Weighted clusters for the spin-1/2 ring-exchange model on the triangle-decorated hexagonal close-packed lattice, J = (0.5, 0.8, 0.3, 1), K = 0.5

Spins 1/2 sit on the infinite hexagonal close-packed lattice with an extra site joined to both ends of every bond. Its 3D cell has 14 sites (A1, A2, B1 to B6, C1 to C6), and A1(1,0,0) is A1 shifted by (1,0,0) cells. Each cell's 36 bonds form four symmetry classes:
class 1, J₁ = 0.5: A1–A1(1,0,0), A1–A1(0,1,0), A1–A1(1,1,0), A2–A2(1,0,0), A2–A2(0,1,0), A2–A2(1,1,0) (original bonds, making sheets)
class 2, J₂ = 0.8: A1–B1, A1–B1(1,1,0), A1–B5, A1–B5(1,0,0), A1–B6, A1–B6(0,−1,0), A2–B2, A2–B2(0,−1,0), A2–B3, A2–B3(−1,0,0), A2–B4, A2–B4(−1,−1,0) (making sheets)
class 3, J₃ = 0.3: A1–A2, A1–A2(−1,0,0), A1–A2(0,1,0), A1–A2(0,0,−1), A1–A2(−1,0,−1), A1–A2(0,1,−1) (original bonds, making a connected net)
class 4, J₄ = 1: A1–C1(−1,0,−1), A1–C2, A1–C3(0,1,−1), A1–C4(0,0,−1), A1–C5(−1,0,0), A1–C6, A2–C1, A2–C2(0,−1,0), A2–C3, A2–C4, A2–C5, A2–C6 (making a connected net)
H = Σ J Sᵢ·Sⱼ + K Σ R counts each bond once, with K = 0.5 and ħ = 1. Each cell has a term R on the rings A1–A1(0,1,0)–A2(−1,1,−1)–A2(−1,0,−1), A1–A1(0,1,0)–A2(−1,1,0)–A2(−1,0,0), A1–A1(1,0,0)–A2(1,1,−1)–A2(0,1,−1), A1–A1(1,0,0)–A2(1,1,0)–A2(0,1,0), A1–A1(1,1,0)–A2(1,1,−1)–A2(0,0,−1) and A1–A1(1,1,0)–A2(1,1,0)–A2. It is the cyclic permutation of the four spins plus its inverse. Bound the ground-state energy per site, e.

Bounds are rounded outwards (lower ones down, upper ones up). Unless stated otherwise, gaps and percentages come from the printed numbers.

Let c₁, c₂, c₃, c₄ be the means of ⟨S·S⟩ over each class and r that of ⟨R⟩ over the rings. Then e = (3/14)c₁ + (24/35)c₂ + (9/70)c₃ + (6/7)c₄ + (3/14)r. One bond has S·S = −3/4, 1/4 at total spin 0, 1, with levels −0.375, 0.125 in class 1; −0.6, 0.2 in class 2; −0.225, 0.075 in class 3; −0.75, 0.25 in class 4. R lies between −2 and 2. Term by term, e ≥ −(3/7) × 0.375 − (6/7) × 0.6 − (3/7) × 0.225 − (6/7) × 0.75 − (3/7) × 1 > −1.8429.

Any state bounds e from above. These repeat a unit along the given cell vectors, perhaps with commuting or disjoint gates on top, so that interval arithmetic can evaluate them on the infinite lattice.
optimized unit | repeated by | e ≤
28 unentangled spins | (1,2,0) (1,0,0) (0,0,1) | −0.3086
one 16-site and twelve 1-site clusters | (1,2,0) (1,0,0) (0,0,1) | −0.3243
one 16-site and twelve 1-site clusters joined by four 4-site gates | (1,2,0) (1,0,0) (0,0,1) | −0.3380

For Anderson's cluster bound, spread one cell's total couplings, 3 for c₁, 9.6 for c₂, 1.8 for c₃, 12 for c₄ and 3 for r, over the matching terms in a cluster, to make an operator W. Averaged over its symmetry copies, ⟨W⟩ = 14e in the ground state, so e ≥ λ/14 for its lowest eigenvalue λ. The weights can be tuned, and other terms added with weights that cancel over equivalent places, since neither changes that average. These are four of 18 clusters tried with tuned weights, each the best trade-off of bound and simplicity in its size range, except II, picked as a weaker contrast:
I, a triangle with ten of its 40 neighbours: A1, B5, A1(−1,0,0), A1(−1,−1,0), B1, B6(−1,−1,0), A2(−1,0,0), A2(−1,0,−1), C5(−1,0,0), C1(−1,0,−1), A1(0,1,0), A2(−1,1,0), A2(−1,1,−1)
II, C1 with its two neighbours and ten further sites: C1, A2, A1(1,0,1), A1(0,0,1), A2(1,0,0), A1(0,−1,1), A2(1,1,0), B2(1,0,0), B6(0,−1,1), A2(0,1,0), A2(0,−1,0), A1(1,1,1), A1(1,−1,1)
III, B1 with its two neighbours and twelve further sites: B1, A1, A1(−1,−1,0), A1(−1,0,0), A1(0,−1,0), A2(−1,0,0), A2(−1,0,−1), A2, A2(0,0,−1), A2(−1,−1,0), A2(−1,−1,−1), C5(−1,0,0), C1(−1,0,−1), C2(−1,−1,0), C3(−1,0,−1)
IV, B1 with its two neighbours and 13 further sites: B1, A1, A1(−1,−1,0), A1(0,−1,0), A2(−1,0,0), A2(−1,0,−1), A2, A2(0,0,−1), A2(−1,−1,0), A2(−1,−1,−1), A1(1,0,0), A1(−1,−2,0), C5(−1,0,0), C1(−1,0,−1), C2(−1,−1,0), C3(−1,0,−1)

The table has certified lower bounds on e, with the number of free weights in brackets. The gap is from a row's best bound to the best trial state's energy, relative to 0.3916, that state's depth below the infinite-temperature energy 3/56.
cluster | sites | bonds by class | equal weights | tuned weights | added pair terms | gap | seconds
I | 13 | 7+6+10+4 | −0.9113 | −0.6566 (15) | −0.6440 (27) | 78% | 2
II | 13 | 14+4+11+2 | −0.9125 | −0.7468 (7) | −0.7361 (9) | 102% | 0.8
III | 15 | 11+2+14+8 | −0.7878 | −0.6275 (9) | −0.6179 (15) | 71% | 10
IV | 16 | 13+2+16+8 | −0.7806 | −0.6274 (10) | −0.6201 (16) | 72% | 18
On III, tuned weights close 36% of the gap from −0.7878 and added pair terms 2.1%.

Number the sites of III from 1 to 15. Each row's terms share its weight evenly.
for | terms | equal weight | mean in a ground state of that W | tuned weight
c₁ | 2–3 | 3/11 | 0.221 | 3.3
c₁ | 2–4, 3–4 | 6/11 | −0.147 | 0
c₁ | 2–5, 3–5 | 6/11 | −0.338 | 1.6
c₁ | 6–8, 6–10, 7–9, 7–11 | 12/11 | −0.005 | 0.2
c₁ | 8–10, 9–11 | 6/11 | −0.738 | −2.1
c₂ | 1–2, 1–3 | 9.6 | −0.477 | 9.6
c₃ | 2–6, 2–7, 3–6, 3–7 | 18/35 | 0.133 | 6.2
c₃ | 2–8, 2–9, 3–10, 3–11 | 18/35 | −0.011 | −4.2
c₃ | 4–6, 4–7 | 9/35 | −0.137 | 0
c₃ | 5–8, 5–9, 5–10, 5–11 | 18/35 | −0.004 | −0.2
c₄ | 2–12, 2–13, 3–14, 3–15 | 6 | −0.230 | 8.3
c₄ | 6–12, 6–14, 7–13, 7–15 | 6 | −0.471 | 3.7
r | 3–2–8–10, 3–2–9–11 | 1 | −1.034 | 1.8
r | 3–5–8–6, 3–5–9–7, 5–2–6–10, 5–2–7–11 | 2 | −0.311 | 1.2
Equal weights let c₄ be −0.471 on 6–12 but −0.230 on the equivalent 2–12. Tuning gives these two terms the weights 0.93 and 2.1, and both means become −0.270 in a mixture of the tuned W's lowest states. For total Sᶻ = 3/2, 5/2, 7/2, 9/2, 11/2, W's lowest levels are −8.7881, −8.7881, −8.7881, −8.3112, −7.5217, and no other sector goes below the least of them. With these rounded weights, interval Cholesky factorization proves W ≥ −8.7881, so e ≥ −0.6278. The table's −0.6275 comes from a separate certificate, with the weights tuned to seven decimals.

That optimum still tells apart operators that the lattice makes equivalent. Added terms equalize the sets (a), (b) and (c) in turn, each the best of up to four tried, using four of the six further free weights.
set | added terms | mean just before its turn | weight
(a) | S·S on 2–14, 2–15, 3–12, 3–13 | 0.043 | −0.08
(a) | S·S on 4–12, 4–13, 4–14, 4–15 | 0.085 | 0.64
(a) | S·S on 8–12, 9–13, 10–14, 11–15 | −0.033 | −0.56
(b) | S·S on 2–10, 2–11, 3–8, 3–9 | −0.252 | 1.13
(b) | S·S on 5–6, 5–7 | −0.323 | −1.13
(c) | S·S on 5–12, 5–13, 5–14, 5–15 | 0.137 | −1.31
(c) | S·S on 8–14, 9–15, 10–12, 11–13 | 0.190 | 1.31
The 14 earlier weights are now 4.28, 0.9, −0.4, −0.91, −0.87, 9.6, 4.45, −1.85, 0.44, −1.24, 8.72, 3.28, 1.28, 1.72. With this rounding, W ≥ −8.6730, so e ≥ −0.6195, a gain of 0.0083. With unrounded weights, the three steps bring 31%, 36% and 33% of the gain. The table's −0.6179 comes from a separate certificate, with all 15 free weights tuned to seven decimals.

The best lower bound is the table's entry for III with added pair terms, whose certificate isn't printed. So −0.6179 ≤ e ≤ −0.3380, which is 0.0294 to 0.3093 below the unentangled state's −0.3086.
uncertified mean | optimum of cluster III | best trial state | difference × coefficient in e
c₁ | −0.0731 | 0.0469 | 0.0257
c₂ | −0.2927 | −0.1923 | 0.0688
c₃ | −0.0220 | −0.0573 | −0.0045
c₄ | −0.2591 | −0.1704 | 0.0760
r | −0.8238 | −0.2931 | 0.1137
The last column adds up to 0.2797, which differs from cluster III's gap of 0.2799 owing to rounding.

Retuning cluster I, without added terms, at other values of K gives these bounds, beside some of its uncertified means:
K | e ≥ | r
−0.1 | −0.5834 | 1.61
0.1 | −0.5141 | −0.34
0.3 | −0.5675 | −0.88
0.7 | −0.7627 | −1.29
0.9 | −0.8773 | −1.38
1.3 | −1.1222 | −1.47
Used as a trial state at another K, the original ground state has energy e + ((3/7)r)(K − 0.5), which can't be below that row's bound. Since e ≤ −0.3380, K = −0.1 gives r ≤ (−0.5834 + 0.3380)/(−9/35) ≤ 0.955.